Seven quantum particles joined as a zigzag strip of five triangles: bounds from springs

Seven distinguishable particles of mass 1, except that numbers 1 and 7 have mass 2, move in the three-dimensional continuum at zero total momentum. They are bonded along 12, 13, 23, 24, 34, 35, 45, 46, 56, 57, 67, and H = Σpᵢ²/2mᵢ + Σ_bonds v(r), with ħ = 1. Bound the ground-state energy E for v = −1/r and v = r⁶.

Bounds are rounded outwards (lower ones down, upper ones up), and the constants in their formulas in the safe direction. Percentages come from the printed numbers.

If the kinetic energy is at least Σap², with each p conjugate to its bond, then E is at least the sum of the lowest levels e(a) of ap² + v. The naive split divides each particle's 1/2m equally among its bonds. Any springs kr²/2 on the bonds give a split that wastes nothing: if their ground state has ⟨r²⟩ = (3/2)D on a bond, then a = kD²/2 and p = Σₗ⟨rₗ·r⟩pₗ/⟨r²⟩ (optimized Hall–Post). In the tables D, a and e are rounded down in turn, and sums count each bond of a row. For k = 1 the normal modes' z = ω² solve (z − 3)(z − 4)(z² − 6z + 3)(z² − 7z + 9) = 0, and are 0.551, 1.70, 3, 4, 5.30, 5.45, so Σω = ΣD ≈ 10.41.
bonds | naive a | D | a
12, 67 | 1/8 + 1/6 = 7/24 | 0.93059 | 0.43299
13, 57 | 1/8 + 1/8 = 1/4 | 0.89828 | 0.40345
23, 56 | 1/6 + 1/8 = 7/24 | 0.96094 | 0.46170
24, 46 | 1/6 + 1/8 = 7/24 | 1.00721 | 0.50723
34, 45 | 1/8 + 1/8 = 1/4 | 0.92311 | 0.42606
35 | 1/8 + 1/8 = 1/4 | 0.97367 | 0.47401

For v = −1/r, scaling gives e(a) = −0.25/a. The best springs obey k ∝ 1/D^(3/2), solved by iteration (0.06 s) and rounded.
bond | naive e | e at k = 1 | tuned k | D | a | e
12 (×2) | −0.8572 | −0.5774 | 0.92 | 0.9781 | 0.4400 | −0.5682
13 (×2) | −1.0000 | −0.6197 | 1 | 0.9237 | 0.4266 | −0.5861
23 (×2) | −0.8572 | −0.5415 | 0.84 | 1.0385 | 0.4529 | −0.5520
24 (×2) | −0.8572 | −0.4929 | 0.75 | 1.1220 | 0.4720 | −0.5297
34 (×2) | −1.0000 | −0.5868 | 0.89 | 0.9981 | 0.4433 | −0.5640
35 | −1.0000 | −0.5275 | 0.82 | 1.0539 | 0.4553 | −0.5491
Summing over bonds gives E ≥ −10.1432 (naive), −6.1641 (k = 1) and −6.1491 (tuned k). Parabolas α + 0.141 kr²/2 that touch v lie above it, so envelope theory gives Σα + (3/2)Σω ≤ −8.2047 + 14.5741 × √0.141, and E ≤ −2.7321. A Gaussian with variances sD has ⟨H⟩ ≤ 3.6436/s − 8.7206/√s, so E ≤ −5.2179 at s = 0.698. Write it as exp(−ρ²/4s). Any function of this hyperradius ρ sees at most −0.80969∇² − 35.431/ρ in 18 dimensions, the operator that reproduces those terms, so E ≤ −5.3647.
Thus −6.1491 ≤ E ≤ −5.3647. Relative to the best upper bound, the three splits fall short by 89%, 15% and 15%, and the envelope misses by 49%. Tuning the springs closes 2% of the gap left at k = 1.

For v = r⁶, scaling gives e(a) ≥ 4.33859 a^(3/4). The best springs obey k ∝ D², solved by iteration (0.06 s) and rounded.
bond | naive e | e at k = 1 | tuned k | D | a | e
12 (×2) | 1.721 | 2.3158 | 0.9 | 0.97764 | 0.43010 | 2.3042
13 (×2) | 1.533 | 2.1962 | 0.86 | 0.95482 | 0.39202 | 2.1494
23 (×2) | 1.721 | 2.4300 | 0.94 | 0.99620 | 0.46643 | 2.4487
24 (×2) | 1.721 | 2.6076 | 1 | 1.02815 | 0.52854 | 2.6894
34 (×2) | 1.533 | 2.2879 | 0.88 | 0.96398 | 0.40887 | 2.2183
35 | 1.533 | 2.4785 | 0.96 | 1.00991 | 0.48956 | 2.5392
Summing over bonds gives E ≥ 17.991 (naive), 26.1535 (k = 1) and 26.1592 (tuned k). Parabolas α + 3.78 kr²/2 that touch v lie below it, so envelope theory gives Σα + (3/2)Σω ≥ −9.718 + 14.996 × √3.78, and E ≥ 19.437. A Gaussian with variances sD has ⟨H⟩ ≤ 3.7491/s + 1111.2 s³, so E ≤ 27.297 at s = 0.183. Functions of its hyperradius see at most −0.83314∇² + 0.14031 ρ⁶ in 18 dimensions, so E ≤ 26.968.
Thus 26.1592 ≤ E ≤ 26.968. Relative to the best upper bound, the three splits fall short by 33%, 3.0% and 3.0%, and the envelope misses by 28%. Tuning the springs closes under 1% of the gap left at k = 1.